Is there a complete gap above band 1 of a centred rectangular lattice with plane group c2mm?

An atom in the infinite continuum has H = −∇² + V with

V = 3 cos x cos y.

The coordinates are the phases bᵢ·r of the conventional cell's reciprocal basis, so ∇² = ∂x² + 2∂y², with energies in units of ħ²b₁²/2m. Reciprocal vectors G = (h, j) have integer entries with h + j even, and |G|² = h² + 2j². Bound Δ = min E₂(k) − max E₁(k), over the whole Brillouin zone of the primitive cell.

Bounds are rounded outwards (lower ones down, upper ones up), and squared distances are rounded up. Percentages and bounds on Δ come from the printed numbers, unless marked “before rounding” or “by slope”.

Term by term, V ≥ v = −(3×1) = −3. Treated as separate oscillators (uncertified), the wells give Δ ≈ 2.5.

well at (in units of π) | per primitive cell | V | curvatures κ | quanta √(2κ) | lowest level
(0, 1) | 1 | −3.00 | 3.00, 6.00 | 2.45, 3.46 | −0.05

Symmetry and time reversal leave 1/4 of the zone, a quadrilateral with corners Γ = (0, 0), (1, 0), (1, 1/4) and (0, 3/4), where |k|² ≤ 9/8. Plane waves up to a cutoff give upper bounds. On the rest H(k) ≥ d(G) = (|G| − |k|max)² − 3. If every d exceeds 2.3, subtracting Σ V|G⟩⟨G|V/(d − 2.3) over them (Schur) gives a lower matrix, whose levels below 2.3 are lower bounds at every k. Where a coarse search puts the edges, the two matrices give:

G² up to | waves | least d | E₁ at (1, 0) | E₂ at (1, 0)
8 | 9 | (√11 − 1.06)² − 3 ≈ 2.1 | ≤ −0.17, no lower bound | ≤ 0.90, no lower bound
19 | 23 | (√24 − 1.06)² − 3 ≈ 11.7 | [−0.26101, −0.26017] | [0.7737, 0.7751]
44 | 51 | (√48 − 1.06)² − 3 ≈ 31.4 | [−0.26065, −0.26064] | [0.77426, 0.77427]

With 51 waves, the symmetry points and corners show that Δ ≤ 0.78 + 0.27 = 1.05:

k | levels for V = 0 | E₁ | E₂
Γ | 0, 3 (×4) | [−0.69, −0.68] | [2.24, 2.25]
(1/2, 1/2) | 3/4 (×2) | [−0.45, −0.44] | [0.98, 0.99]
(1, 0) | 1 (×2) | [−0.27, −0.26] | [0.77, 0.78]
(1, 1/4) | 9/8 (×3) | [−0.31, −0.30] | [0.88, 0.89]

In between, use that H(k) − |k|² is affine in k. Cut the domain into six cells and freeze the lowest state of each centre. Its energy is at least E₁ and convex in k, so the corners prove E₁ ≤ −0.06:

corners | top Ritz value there
Γ, (1/2, 0), (1/2, 1/8) | −0.64, −0.50, −0.48
Γ, (1/2, 1/8), (1/2, 1/2) | −0.57, −0.49, −0.20
Γ, (1/2, 1/2), (0, 3/4) | −0.41, −0.29, −0.06
(1/2, 0), (1, 0), (1/2, 1/8) | −0.49, −0.07, −0.47
(1/2, 1/8), (1, 0), (1, 1/4) | −0.35, −0.16, −0.19
(1/2, 1/8), (1, 1/4), (1/2, 1/2) | −0.38, −0.15, −0.37

For E₂, cut the domain afresh, and in each cell add to the lower matrix a large multiple of the projector on the centre's lowest state. That has rank one, so the least eigenvalue μ is still at most E₂. For any point c, μ − |k − c|² is concave in k, so its least value at the corners bounds the whole cell. With rounded entries this gives E₂ ≥ 0.59:

corners | μ there | c | squared distance to c | least difference
Γ, (1/2, 0), (1/2, 1/8) | 2.20, 1.32, 1.26 | (1/2, 1/8) | 0.29, 0.04, 0 | 1.26
Γ, (1/2, 1/2), (0, 3/4) | 2.20, 0.84, 0.87 | (0.27, 0.62) | 0.85, 0.09, 0.11 | 0.75
Γ, (1, 1/4), (1/2, 1/2) | 2.07, 0.61, 0.89 | (0.94, 0.28) | 1.05, 0.01, 0.30 | 0.59
(1/2, 0), (3/4, 1/16), (1/2, 1/8) | 1.33, 0.92, 1.27 | (3/4, 1/16) | 0.08, 0, 0.08 | 0.92
(1/2, 0), (1, 0), (3/4, 1/16) | 1.27, 0.65, 0.94 | (1, 0) | 0.25, 0, 0.08 | 0.65
(1/2, 1/8), (1, 0), (1, 1/4) | 1.13, 0.71, 0.81 | (1, 0.02) | 0.28, 0.01, 0.11 | 0.70

Conversely, E₁ ≥ −0.26064696 at (1, 0) and E₂ ≤ 0.77426175 there too, so Δ ≤ 1.03490871. The slack is the distance to that, as a share of its size. Now bisect the worst cell repeatedly, each half keeping its parent's bound if that is better. Here the corner values and distances aren't rounded. For comparison, the last column uses only that √(E + 3) has slope at most 1 in k, with at least as many cells.

cells | max E₁ ≤ | min E₂ ≥ | Δ ≥ | slack | time | Δ ≥, by slope
2 + 2 | 0.10 | 0.31 | 0.21 | 80% | 7 ms | −3.45
6 + 6 | −0.06 | 0.60 | 0.66 | 36% | 33 ms | −1.83
24 + 24 | −0.232 | 0.769 | 1.001 | 3.3% | 0.1 s | −0.24
100 + 100 | −0.26064680 | 0.77426173 | 1.03490853 | 1.7×10⁻⁵% | 0.6 s | 0.62

So 1.03490853 ≤ Δ ≤ 1.03490871, and the gap is complete. Before rounding, the cutoff's uncertainty in the two levels behind the upper bound makes up 64% of this interval. Discarding the cells whose bounds rule them out puts the maximum within 0.004 of (1, 0) and the minimum within 0.00025 of (1, 0), up to symmetry. The oscillator estimate is about 2.4 times the gap.

The same proof at other depths gives:

V scaled by | max E₁ | min E₂ | Δ
0.25 | [0.86, 0.87] | [0.90, 0.91] | [0.03, 0.05]
0.5 | [0.54, 0.55] | [0.94, 0.95] | [0.39, 0.41]
0.75 | [0.16, 0.17] | [0.87, 0.88] | [0.70, 0.72]
1 | [−0.26064696, −0.26064680] | [0.77426173, 0.77426175] | [1.03490853, 1.03490871]